Searching for the best lower bound from a fixed number of operators: one C–C π bond and two lone pairs of the cyanomethyl anion with its N–C2 bond stretched to 1.70 Å

The cyanomethyl anion (C₂H₂N⁻, SMILES N#C[CH2-], with its heavy atoms numbered from the left), with its N–C2 bond stretched from 1.18 to 1.70 Å. Bond lengths in Å: C2–C3 1.35. We keep 6 electrons in 4 atom-centred combinations of RHF/6-31G orbitals, and freeze the other 16. They are 1 = s(N), 2 = p(C2), 3 = p(C3), 4 = p(N).

Let a_p and b_p remove an up and a down electron from orbital p, and E_pq = a_p†a_q + b_p†b_q. Then H = Σ h_pq E_pq + ½ Σ (pq|rs) (E_pq E_rs − δ_qr E_ps) is defined by these rounded integrals, with h_pq = h_qp and (pq|rs) = (qp|rs) = (rs|pq). Any others are set to zero. That can drop small repulsion integrals, apart from their mean field, which we add to h. With that and the rounding, this H is only a model of the active space. Energies are in millihartree.
h11 = −2744, h22 = −1485, h33 = −1215, h44 = −2274, h12 = −18, h13 = −1, h23 = −116, h24 = −50, h34 = −8
(11|11) = 702, (11|22) = 263, (11|33) = 159, (11|44) = 638, (22|22) = 621, (22|33) = 322, (22|44) = 284, (33|33) = 590, (33|44) = 167, (44|44) = 659
(14|14) = 125, (23|23) = 5, (24|24) = 3
(11|23) = −6, (11|24) = −9, (11|34) = 8, (22|12) = −2, (22|23) = −12, (22|24) = −12, (22|34) = 2, (33|13) = 2, (33|14) = 2, (33|23) = −11, (33|24) = −8, (33|34) = 6, (44|12) = 2, (44|23) = −7, (44|24) = −6, (44|34) = 8
(12|14) = −4, (13|14) = 2

E₀ is the lowest energy of this finite-basis H for 6 electrons with total spin 0. ⟨H⟩ is linear in the moments γ_pq = ⟨E_pq⟩ and Γ(pq|rs) = ⟨E_pq E_rs⟩ − δ_qr γ_ps, the spin-free one- and two-electron reduced density matrices (RDMs). As H is real, we can take the state to be real, with γ_pq = γ_qp and Γ(pq|rs) = Γ(rs|pq) = Γ(qp|sr). Minimizing ⟨H⟩ over all values of the moments that meet a chosen set of necessary conditions is a semidefinite program, and gives a lower bound (the variational 2-RDM method, or bootstrap).

Our operators are the excitations E_pq, the triplet excitations M_pq = √6 b_p†a_q, the singlet pairs S_pq = b_q a_p + b_p a_q, the triplet pairs T_pq = √6 a_q a_p, the hole pairs S† and T†, and c_p = √2 a_p and c†. The square roots only clear fractions. Averaging a state over all directions of its spin leaves γ and Γ unchanged, so we always do so, for trial states too. Then γ and Γ determine the averages of our operators' products. Normal ordering gives
⟨E_pq†E_rs⟩ = δ_pr γ_qs + Γ(qp|rs)
⟨M_pq†M_rs⟩ = 3δ_pr γ_qs − Γ(qp|rs) − 2Γ(qs|rp)
⟨S_pq†S_rs⟩ = Γ(pr|qs) + Γ(ps|qr)
⟨T_pq†T_rs⟩ = Γ(pr|qs) − Γ(ps|qr)
⟨c_p†c_q⟩ = γ_pq
For holes, replace γ_pq by 2δ_pq − γ_pq, and add 2δ_pq w_rs + 2δ_rs w_pq − δ_ps w_rq − δ_rq w_ps to each Γ(pq|rs), where w = δ − γ.

The N-representability conditions that we impose are:
- Sum rules, two for the number of electrons and one for the total spin: R = Σ γ_pp − 6, R_pq = Σ_r Γ(pq|rr) − 5γ_pq and V_pq = Σ_r Γ(pr|rq) + γ_pq are zero.
- Box bounds: 0 ≤ γ_pp ≤ 2, 0 ≤ Γ(pp|qq) ≤ 4, and any other γ is within ±1 and Γ within ±2.
- ⟨A†A⟩ ≥ 0 for each single operator A above.
- The square O†O has ⟨O†O⟩ ≥ 0 for every real combination O of the operators in a chosen basis, so that their moment matrix ⟨A†B⟩ is positive semidefinite. It has a block for each type of operator, and the constant 1 counts as type E. Complete blocks give the P (S, T), Q (S†, T†) and G (E, M) conditions. With only two holes, Q alone would already be exact.

This H is small enough to diagonalize, so we do that first. To make a trial state, we take the main kets of the exact lowest state, and optimize and round their amplitudes. This trial state, which we don't normalize, gives an upper bound. In its kets, pq creates the singlet pair a_p†b_q† + a_q†b_p†, and pp creates a_p†b_p†.
ψ = 200|11 33 44⟩ + 193|11 23 44⟩ + 84|11 22 44⟩ + 70|11 24 33⟩ − 57|11 22 34⟩ + 11|11 22 33⟩ + 4|12 33 44⟩ − 4|13 22 44⟩ − |14 22 33⟩
Its energy is U ≈ −7262.894, and its correlation energy, counted from the determinant of its most occupied natural orbitals, is 22. The orbitals hold 2.00, 0.81, 1.31 and 1.88 electrons. By the gap we mean U minus the lower bound, and by a gain or loss a rise or fall of the lower bound. We also solve with complete blocks beforehand, and use that bound and E₀ to judge our progress and decide when to stop.

We start with an empty basis. The bound is then −7942.

We may add 15 operators, and want the smallest gap. We first choose them greedily. At each step we look for single operators or small groups that would rule out the current minimizer, and shortlist them, mainly by cheap estimates that use ψ. We try each candidate by solving again, and keep the one that raises the bound most per operator. Those that we show or work through are picked afterwards: the winner, and a sample that favours large gains and violations. Choices are made before rounding, and ties or very near ties are broken arbitrarily. Gains, losses and computed bounds follow from the rounded gaps, so a very small gain or loss shows as zero. Moments, matrix entries, weights and other diagnostics are each rounded from unrounded values, so they can disagree in the last digits, or show as zero when small. Numbers are computed in floating point unless they are called proved. Proved bounds are rounded outwards, and the windows between them come from the printed numbers, as do percentages. By the minimizer we mean the optimal moments, taken near their analytic centre if they aren't unique.

The dual solution is a certificate: it writes ⟨H⟩ as the bound plus nonnegative terms, such as weighted squares. A term's slack is its value in ψ, so the slacks add up to the gap and show where the bound, or ψ, falls short. In a tight certificate, an operator's square can therefore have a large weight only if the operator nearly annihilates ψ. A certificate's split into squares isn't unique, so squares that we quote in different places can come from different splits.

Step 1. The gap is 679. We try 22 candidates, and show 9.
Terms with most slack, taking at most one from each block: 125(2 + Γ(14|14)) has 250; 112(1 − γ24) has 70.
(a) The minimizer has γ24 = 1 (0.37 in ψ; coefficient −100 in ⟨H⟩, counting every term with this moment), Γ(24|42) = −1 (−0.62 in ψ; coefficient 3 in ⟨H⟩) and γ22 = 1. For O = E42 − 0.6,
⟨O†O⟩ = [γ22 + Γ(24|42)] + 0.36 − 1.2γ24 = 0.00 + 0.36 − 1.20 = −0.84, against 0.10 in ψ.
Adding the constant and E42 would constrain γ24, whose box-bound term has slack 70. They gain 83.
(b) The minimizer has γ44 = 2. For O = c4† + 0.6 c2†,
⟨O†O⟩ = [2 − γ44] + 0.36[2 − γ22] − 1.2γ24 = 0.00 + 0.36 − 1.20 = −0.84, against 0.10 in ψ.
Adding c2† and c4† would constrain γ24, whose box-bound term has slack 70. They gain 121.
Gains from other candidates: E14 and E41 → 250; M12, M13 and M41 → 36; M12 and M41 → 16; M14 and M41 → 250; M22, M32 and M42 → 43; S11† and S44† → 250; T23 and T34 → 61.
We keep E14 and E41.

Step 2. The gap is 429. We try 22 candidates, and show 12.
Terms with most slack: 112(1 − γ24) has 70; 282(1 − γ23) has 42; 12(2 − Γ(22|24)) has 22.
(a) The minimizer has Γ(12|14) = 2 (0.00 in ψ; coefficient −8 in ⟨H⟩) and Γ(13|14) = −2 (0.00 in ψ; coefficient 4 in ⟨H⟩). For A = M41, B = M12 and C = M13,
⟨A†A⟩ = 3γ11 − 2Γ(11|44) − Γ(14|41) = 0
⟨A†B⟩ = −3Γ(12|14) = −6, ⟨B†B⟩ = 3γ22 − 2Γ(11|22) − Γ(12|21) = 0
⟨A†C⟩ = −3Γ(13|14) = 6, ⟨B†C⟩ = 3γ23 − 2Γ(11|23) − Γ(12|31) = 5, ⟨C†C⟩ = 3γ33 − 2Γ(11|33) − Γ(13|31) = 0
So O = A + 0.9B − 0.9C has ⟨O†O⟩ = −30, against 0.4 in ψ.
Adding M12, M13 and M41 would constrain γ23, Γ(12|14), Γ(12|31) and Γ(13|14), whose box-bound terms have slack 42 + 16 + 11 + 8 = 77. They gain 36.
(b) The minimizer has Γ(23|34) = −2 (−0.53 in ψ; coefficient 0 in ⟨H⟩), Γ(24|33) = 2 (0.59 in ψ; coefficient −16 in ⟨H⟩), Γ(22|33) = 1, Γ(23|32) = 1, Γ(33|44) = 2 and Γ(34|43) = −1. For O = T23 + 0.7 T34,
⟨O†O⟩ = [Γ(22|33) − Γ(23|32)] + 0.49[Γ(33|44) − Γ(34|43)] + 1.4[Γ(23|34) − Γ(24|33)] = 0.00 + 1.47 − 5.60 = −4.13, against 0.54 in ψ.
Adding T23 and T34 would constrain Γ(24|33) and Γ(23|34), whose box-bound terms have slack 17 + 12 = 29. They gain 61.
(c) The minimizer has γ24 = 1 (0.37 in ψ; coefficient −100 in ⟨H⟩), γ22 = 1 and γ44 = 2. For O = c4† + 0.6 c2†,
⟨O†O⟩ = [2 − γ44] + 0.36[2 − γ22] − 1.2γ24 = 0.00 + 0.36 − 1.20 = −0.84, against 0.10 in ψ.
Adding c2† and c4† would constrain γ24, whose box-bound term has slack 70. They gain 120.
Gains from other candidates: E12 → 24; E21 → 16; E22 → 0; E31 → 15; E33 → 8; M12 and M41 → 16; M22, M32 and M42 → 43; S22 and S24 → 24; S11† and S24† → 16.
We keep c2† and c4†. The operator c2† + 3.2 c4† puts an electron into the combination of orbitals φ2 + 3.2φ4 (where φ_p is orbital p), which already holds 2.00 electrons. So its square averages to only 0.028 in ψ, against 1.2 for c2† alone. The new certificate has c2† in the square of c4† + 0.46 c2†, with weight 185.

Step 3. The gap is 309. We try 23 candidates, and show 8.
Terms with most slack: 282(1 − γ23) has 42; 12(2 + Γ(24|44)) has 28.
(a) The minimizer has Γ(12|41) = 1.76 (−0.37 in ψ; coefficient −8 in ⟨H⟩), γ22 = 1, γ24 = 0.46, γ44 = 1.78, Γ(12|21) = −1.00 and Γ(14|41) = −1.78. For O = E12 − E14,
⟨O†O⟩ = [γ22 + Γ(12|21)] + [γ44 + Γ(14|41)] − 2[γ24 + Γ(12|41)] = 0.00 + 0.00 − 4.44 = −4.44, against less than 0.01 in ψ.
Adding E12 would constrain Γ(12|14), whose box-bound term has slack 16. It gains 32.
(b) The minimizer has Γ(22|34) = 2 (−0.35 in ψ; coefficient 4 in ⟨H⟩) and Γ(22|23) = 2 (0.29 in ψ; coefficient −24 in ⟨H⟩). For A = M32, B = M42 and C = M22,
⟨A†A⟩ = 3γ22 − 2Γ(22|33) − Γ(23|32) = 0
⟨A†B⟩ = −2Γ(22|34) − Γ(23|42) = −6, ⟨B†B⟩ = 3γ22 − 2Γ(22|44) − Γ(24|42) = 0
⟨A†C⟩ = −3Γ(22|23) = −6, ⟨B†C⟩ = −3Γ(22|24) = −5.33, ⟨C†C⟩ = 3γ22 − 3Γ(22|22) = 3
So O = A + B + 0.8C has ⟨O†O⟩ = −28, against less than 0.1 in ψ.
Adding M22, M32 and M42 would constrain Γ(23|42), Γ(22|23) and Γ(22|34), whose box-bound terms have slack 11 + 3 + 2 = 16. They gain 31.
Gains from other candidates: E12 and E33 → 48; E13 → 13; E21 → 25; M42 and M44 → 29; S24† and S44† → 29; c1† → 26.
We keep E12, which moves an electron from p(C2) to s(N). Since E12 puts an electron into the nearly full s(N), it nearly annihilates ψ, and its square averages to only 0.0007 there. The new certificate has E12 in the square of E12 − 0.16 E14 − 0.16 E41, with weight 25, and its cross terms with E12 supply all of the coefficient −8 of Γ(12|41) in ⟨H⟩.

In tables, O combines the new operators, and perhaps some already in the basis, so that its square has a negative average at the minimizer.

Steps 4 to 10, showing only what we keep:
step | gap | add | O | ⟨O†O⟩ | in ψ | gain
4 | 277.2 | c3† | c4† − 0.7 c3† | −0.33 | 0.074 | 25.8
5 | 251.4 | c1† | c1† + 0.7 c2† + 0.7 c3† | −2.5 | 0.08 | 28.4
6 | 223.0 | E13 | E13 + E41 | −3.9 | 0.12 | 20.7
7 | 202.3 | E33 | E33 + 0.9 E13 + 0.9 E14 | −5.9 | 2.0 | 15.8
8 | 186.5 | M22, M32, M42, M44 | M42 + 0.8 M32 + 0.7 M22 − 0.6 M44 | −32 | 0.1 | 54.7
9 | 131.8 | M23 | M23 − M32 | −12 | 3.9 | 55.5
10 | 76.3 | M24 | M42 − 0.8 M24 | −7.3 | 2.4 | 27.9

With 15 operators added, the bound is −7311.3 and the gap is 48.4.

Later choices can make earlier ones redundant, so we next try swaps. We take out each of the added operators in turn, try up to 20 likely others in its place, and list the best of them. For up to seven rounds we make the best swap, unless it gains very little. After the first round, a table may show only the best swap and a random sample of the others.

Swap 1. The gap is 48.4.
Terms with most slack: 4.0(2 − Γ(33|34)) has 9; 4.0(2 + Γ(12|44)) has 8; 4.0(2 − Γ(12|22)) has 8.
The off-diagonal moments that lower the minimizer's energy most, relative to ψ, are Γ(11|34) = −2 (−0.55 in ψ; coefficient 16 in ⟨H⟩), Γ(11|24) = 2 (0.75 in ψ; coefficient −18 in ⟨H⟩) and Γ(34|44) = −1.61 (−0.27 in ψ; coefficient 16 in ⟨H⟩).
take out | gap without it | put in | gap then
E12 | 86.5 | M11 | 61.4
E13 | 75.5 | M11 | 58.6
E14 | 308 | M11 | 293.8
E33 | 64.1 | M34 | 49.7
E41 | 318 | E21 | 303
M22 | 126.4 | M33 | 49.1
M23 | 125.6 | M12 | 114.4
M24 | 76.3 | M12 | 64.5
M32 | 128.8 | M12 | 117.5
M42 | 90.6 | M34 | 68.7
M44 | 66.6 | M33 | 47.4
c1† | 67.8 | 1 | 49.4
c2† | 88.6 | M34 | 64.7
c3† | 56.9 | M34 | 38.4
c4† | 70.3 | M34 | 47.3
Without c3†, the minimizer has Γ(34|44) = −1.03 (−0.27 in ψ; coefficient 16 in ⟨H⟩), γ44 = 1.75, Γ(33|44) = 2.35, Γ(34|43) = −0.97 and Γ(44|44) = 1.50. For O = M44 − 0.9 M34,
⟨O†O⟩ = [3γ44 − 3Γ(44|44)] + 0.81[3γ44 − 2Γ(33|44) − Γ(34|43)] + 5.4Γ(34|44) = 0.75 + 1.23 − 5.56 = −3.58, against 0.48 in ψ.
We swap c3† for M34.

Swap 2. The gap is 38.4.
Slack in each block or other part of the certificate, leaving out any that rounds to zero: box bounds 19.4, single operators 2.4, E 2.1, M 9.4, c† 5.1.
take out | gap without it | put in | gap then
E13 | 77.6 | M11 | 49.3
M34 | 56.9 | M12 | 44.8
M42 | 79.7 | M43 | 42.4
c1† | 55.6 | 1 | 37.2
c2† | 66.6 | M43 | 41.0
c4† | 49.4 | M43 | 23.72
Without c4†, the minimizer has Γ(24|33) = 1.25 (0.59 in ψ; coefficient −16 in ⟨H⟩), γ33 = 1.31, Γ(22|33) = 1.07, Γ(23|32) = 0.28, Γ(23|34) = −0.75, Γ(33|44) = 2.26 and Γ(34|43) = −0.91. For O = M43 + 0.7 M23,
⟨O†O⟩ = [3γ33 − 2Γ(33|44) − Γ(34|43)] + 0.49[3γ33 − 2Γ(22|33) − Γ(23|32)] − 1.4[Γ(23|34) + 2Γ(24|33)] = 0.32 + 0.74 − 2.45 = −1.39, against 0.28 in ψ.
We swap c4† for M43.

Swap 3. The gap is 23.72.
Slack by part: box bounds 18.2, single operators 0.5, E 2.4, M 1.4, c† 1.2.
Terms with most slack: 4.0(2 + Γ(12|44)) has 8; 4.0(2 − Γ(12|22)) has 8; the square of E14 + 0.28 E41 − 0.06 E12 + 0.03 E13 + … with weight 228 has 2.2.
take out | gap without it | put in | gap then
E12 | 60.9 | M11 | 38.4
M23 | 110.7 | M12 | 99.6
M24 | 37.3 | M12 | 25.26
M42 | 44.0 | M11 | 32.0
c1† | 41.0 | 1 | 22.50
c2† | 41.0 | 1 | 22.50
Without c1†, the minimizer has γ13 = 1 (−0.02 in ψ; coefficient −2 in ⟨H⟩), γ12 = 1 (0.02 in ψ; coefficient −36 in ⟨H⟩), γ22 = 0.82, γ23 = 0.85, γ33 = 1.33, Γ(12|21) = −0.82, Γ(12|31) = −0.85 and Γ(13|31) = −1.32. For O = E12 + E13 − 1,
⟨O†O⟩ = [γ22 + Γ(12|21)] + [γ33 + Γ(13|31)] + 1 + 2[γ23 + Γ(12|31)] − 2γ12 − 2γ13 = 0.00 + 0.01 + 1.00 + 0.00 − 2.00 − 2.00 = −2.99, against 1.0 in ψ.
We swap c1† for the constant.

Swap 4. The gap is 22.50.
Off the diagonal, the energy is lowered most by Γ(12|44) = −2 (0.05 in ψ; coefficient 4 in ⟨H⟩), Γ(12|22) = 2 (0.01 in ψ; coefficient −4 in ⟨H⟩) and Γ(14|14) = −0.04 (0.00 in ψ; coefficient 125 in ⟨H⟩).
take out | gap without it | put in | gap then
1 | 41.0 | c1† | 23.72
E14 | 292.5 | M11 | 270.1
M22 | 88.3 | M33 | 22.34
M42 | 42.6 | M11 | 29.81
M43 | 48.4 | E42 | 32.1
c2† | 22.50 | M12 | 10.12
Without c2†, the minimizer has Γ(12|22) = 2 (0.01 in ψ; coefficient −4 in ⟨H⟩), γ22 = 0.83, Γ(11|22) = 1.65, Γ(12|21) = −0.81 and Γ(22|22) = 0.21. For O = M12 + 0.9 M22,
⟨O†O⟩ = [3γ22 − 2Γ(11|22) − Γ(12|21)] + 0.81[3γ22 − 3Γ(22|22)] − 5.4Γ(12|22) = 0.00 + 1.51 − 10.80 = −9.29, against 1.4 in ψ.
We swap c2† for M12.

Swap 5. The gap is 10.12.
Slack by part: box bounds 5.2, single operators 0.5, E 3.0, M 1.4.
Off the diagonal, the energy is lowered most by Γ(14|14) = −0.04 (0.00 in ψ; coefficient 125 in ⟨H⟩), Γ(12|44) = −0.95 (0.05 in ψ; coefficient 4 in ⟨H⟩) and γ12 = 0.13 (0.02 in ψ; coefficient −36 in ⟨H⟩).
take out | gap without it | put in | gap then
1 | 26.29 | E11 | 9.51
E41 | 281.3 | M41 | 260.9
M22 | 84.9 | M33 | 13.52
M24 | 23.66 | M11 | 11.19
M32 | 100.0 | E23 | 72.2
M34 | 44.5 | M11 | 8.19
Without M34, the minimizer has Γ(11|12) = 1.41 (0.02 in ψ; coefficient 0 in ⟨H⟩), γ11 = 1.99, γ12 = 0.14, γ22 = 0.95, Γ(11|11) = 1.98, Γ(11|22) = 1.89 and Γ(12|21) = −0.93. For O = M11 + M12,
⟨O†O⟩ = [3γ11 − 3Γ(11|11)] + [3γ22 − 2Γ(11|22) − Γ(12|21)] + 2[3γ12 − 3Γ(11|12)] = 0.03 + 0.00 − 7.62 = −7.59, against less than 0.01 in ψ.
We swap M34 for M11.

Swap 6. The gap is 8.19.
Terms with most slack: the square of M32 + 0.45 M22 − 0.32 M43 + 0.18 M44 + … with weight 91 has 3.5; the square of E14 + 0.25 E41 − 0.15 E12 + 0.04 E13 + … with weight 235 has 2.0.
take out | gap without it | put in | gap then
1 | 19.55 | M14 | 8.80
E12 | 72.2 | E21 | 18.28
E13 | 25.60 | E31 | 10.11
E14 | 278.6 | M34 | 253.7
E33 | 31.7 | M13 | 12.30
E41 | 279.0 | M41 | 263.1
M11 | 44.5 | M33 | 8.19
M12 | 24.82 | M21 | 14.79
M22 | 130.0 | M33 | 8.19
M23 | 127.3 | E32 | 81.2
M24 | 46.6 | M34 | 11.19
M32 | 125.3 | E23 | 65.5
M42 | 137.4 | M34 | 13.17
M43 | 49.7 | M34 | 15.06
M44 | 74.9 | M33 | 8.19
These swaps would gain very little, if anything, so we stop.

A greedy search favours the blocks that it has already opened. So for each block that lacks more than 4 operators at the start, we also try filling it first, and using the others only once it stops gaining. In both stages we undo any last steps that gain little per operator. These are the operators picked, with the gap after each:
Block E first: E14 and E41 → 429; E12, E21 and E33 → 260.4; E13 → 229.6; E22, E23 and E32 → 134.4; E42 → 97.6; the constant → 67.4; E43 → 49.1; E24 → 28.53; E11 → 24.80; E34 → 24.07.
Block M first: M14 and M41 → 429; M21 → 395; M12 → 285.6; M22 and M42 → 229.7; M13 → 209.7; M31 → 173.5; M43 → 153.1; M11 → 120.7; M33 → 100.1; M23 → 91.2; M32 → 24.69; M24 → 4.34; M34 → 1.218.
Block S first: S22 and S24 → 655; S23 and S33 → 577; S11, S34 and S44 → 521; S12 → 503; S13 → 466; S14 → 399; S11† and S44† → 177.6; c2†, c3† and c4† → 103.6.
Block S† first: S11† and S44† → 429; S24† → 389; S34† → 366; S23† → 346; S13†, S22† and S33† → 307; S12† → 202.9; S14† → 36.9; T12†, T14† and T24† → 12.43; T13† → 0.018.
Block T first: T23 and T34 → 618; T13 → 598; T12 and T14 → 568; T24 → 534; S11† and S44† → 284.0; S24† → 257.0; S34† → 230.8; S23† → 208.0; M24 and M44 → 172.0; S33† → 156.1; S22† → 137.0.
Block T† first: we find no operator or small group in it that is worth adding.
We also try a beam search, with a tighter shortlist. It extends each basis by only its most promising candidates, and keeps the best four such bases of each size, counting those with equal gaps as one. It picks these, with the gap after each: E14 and E41 → 429; E12 → 405; E21 → 276.4; E22 → 251.9; E13 → 227.9; E33 → 202.0; E31 → 178.2; E24 → 167.4; E34 → 125.3; E23 → 113.5; E32 → 81.0; the constant → 41.5; E42 → 26.15; E44 → 24.74.

We can also work downwards, by completing blocks and then repeatedly dropping the new operators that the certificate needs least, until few enough are left:
blocks completed | new operators | gap with them all | left after pruning | gap
E | 17 | 24.03 | 1, E12, E13, E14, E21, E22, E23, E24, E32, E33, E34, E41, E42, E43, E44 | 24.07
M | 16 | 1.218 | M12, M13, M14, M21, M22, M23, M24, M31, M32, M33, M34, M41, M42, M43, M44 | 1.218
all | 73 | 0.018 | M13, M23, M24, M34, M43, S11†, S12†, S13†, S14†, S22†, S23†, S24†, S33†, S34†, S44† | 6.06

The best choice that we kept is S11†, S12†, S13†, S14†, S22†, S23†, S24†, S33†, S34†, S44†, T12†, T13†, T14† and T24†, with a gap of 0.018 against the greedy 48.4. It has 0 operators in common with the greedy choice.

Completing every block, which gives all of P, Q and G, would leave a gap of 0.018. Adding the T1 and T2 conditions as well, ⟨O†O + OO†⟩ ≥ 0 for every cubic O, would leave 0.018.

For a proof in whole numbers, we take the conditions that we chose, and leave out operators or split blocks wherever that loses little. We then search for whole numbers near their sum-of-squares certificate for 100⟨H⟩, by lattice reduction and simulated annealing, having found nothing good enough for 20⟨H⟩ or 40⟨H⟩. Each Gram matrix Z below is given by its lower triangle. It is positive semidefinite, since in Gaussian elimination every pivot is positive, and so Σ Z_AB ⟨A†B⟩ ≥ 0.

S14†: 91891
S11†: −200 56418
S13†: −700 −50 50141
S12†: 4250 800 7950 45341
S44†: −200 3125 0 0 31348
S34†: −50 100 −100 0 −800 26546
S24†: 900 −200 0 −200 4600 7900 22546
S33†: 0 0 50 0 0 −900 0 18073
S23†: 0 0 800 −50 0 4500 −1100 7700 12996
S22†: 0 0 0 700 75 0 4300 125 7650 8848
Pivots: 91891, 56418, 50136, 43862, 31174, 26525, 19428, 18039, 8459, 0.63

T14†: 77935
T12†: 150 57935
T24†: 100 100 29218
T13†: 200 50 0 29217
Pivots: 77935, 57935, 29218, 29216

Sum rules: 232938 R − 79819 R11 − 1600 R12 + 100 R13 + 600 R14 + 2843 R22 − 17200 R23 − 10600 R24 + 16361 R33 + 2600 R34 − 26207 R44 + 2083 V11 − 1600 V12 + 100 V13 + 200 V14 + 10511 V22 − 15800 V23 − 9000 V24 − 23007 V33 + 2200 V34 − 3539 V44
Subtract the averages of all these from 100⟨H⟩. For example, these coefficients of 100⟨H⟩ split as follows:
γ23: −23200 = −93100 (S†) − 300 (T†) + 70200 (sum rules)
γ24: −10000 = −53100 (S†) − 900 (T†) + 44000 (sum rules)
Γ(11|23): −1200 = 15900 (S†) + 100 (T†) − 17200 (sum rules)
Γ(11|24): −1800 = 8500 (S†) + 300 (T†) − 10600 (sum rules)
Γ(14|41): 12500 = 91891 (S†) − 77935 (T†) − 1456 (sum rules)
Γ(23|33): −2200 = 30800 (S†) − 33000 (sum rules)
Γ(23|44): −1400 = 15800 (S†) − 17200 (sum rules)
Γ(24|33): −1600 = 9000 (S†) − 10600 (sum rules)
The remainder is −725872 − 210γ11, which by the box bounds is at least −726292.
So E₀ ≥ −726292/100. The computed bound was −7262.912, so this shorter proof gives up 0.008.

With the trial state, we have proved −7262.920 ≤ E₀ ≤ −7262.893, a window of 0.027, or 0.12% of ψ's correlation energy. Our earlier diagonalization gave E₀ ≈ −7262.912, so the lower bound is off by 0.008 and the upper by 0.019.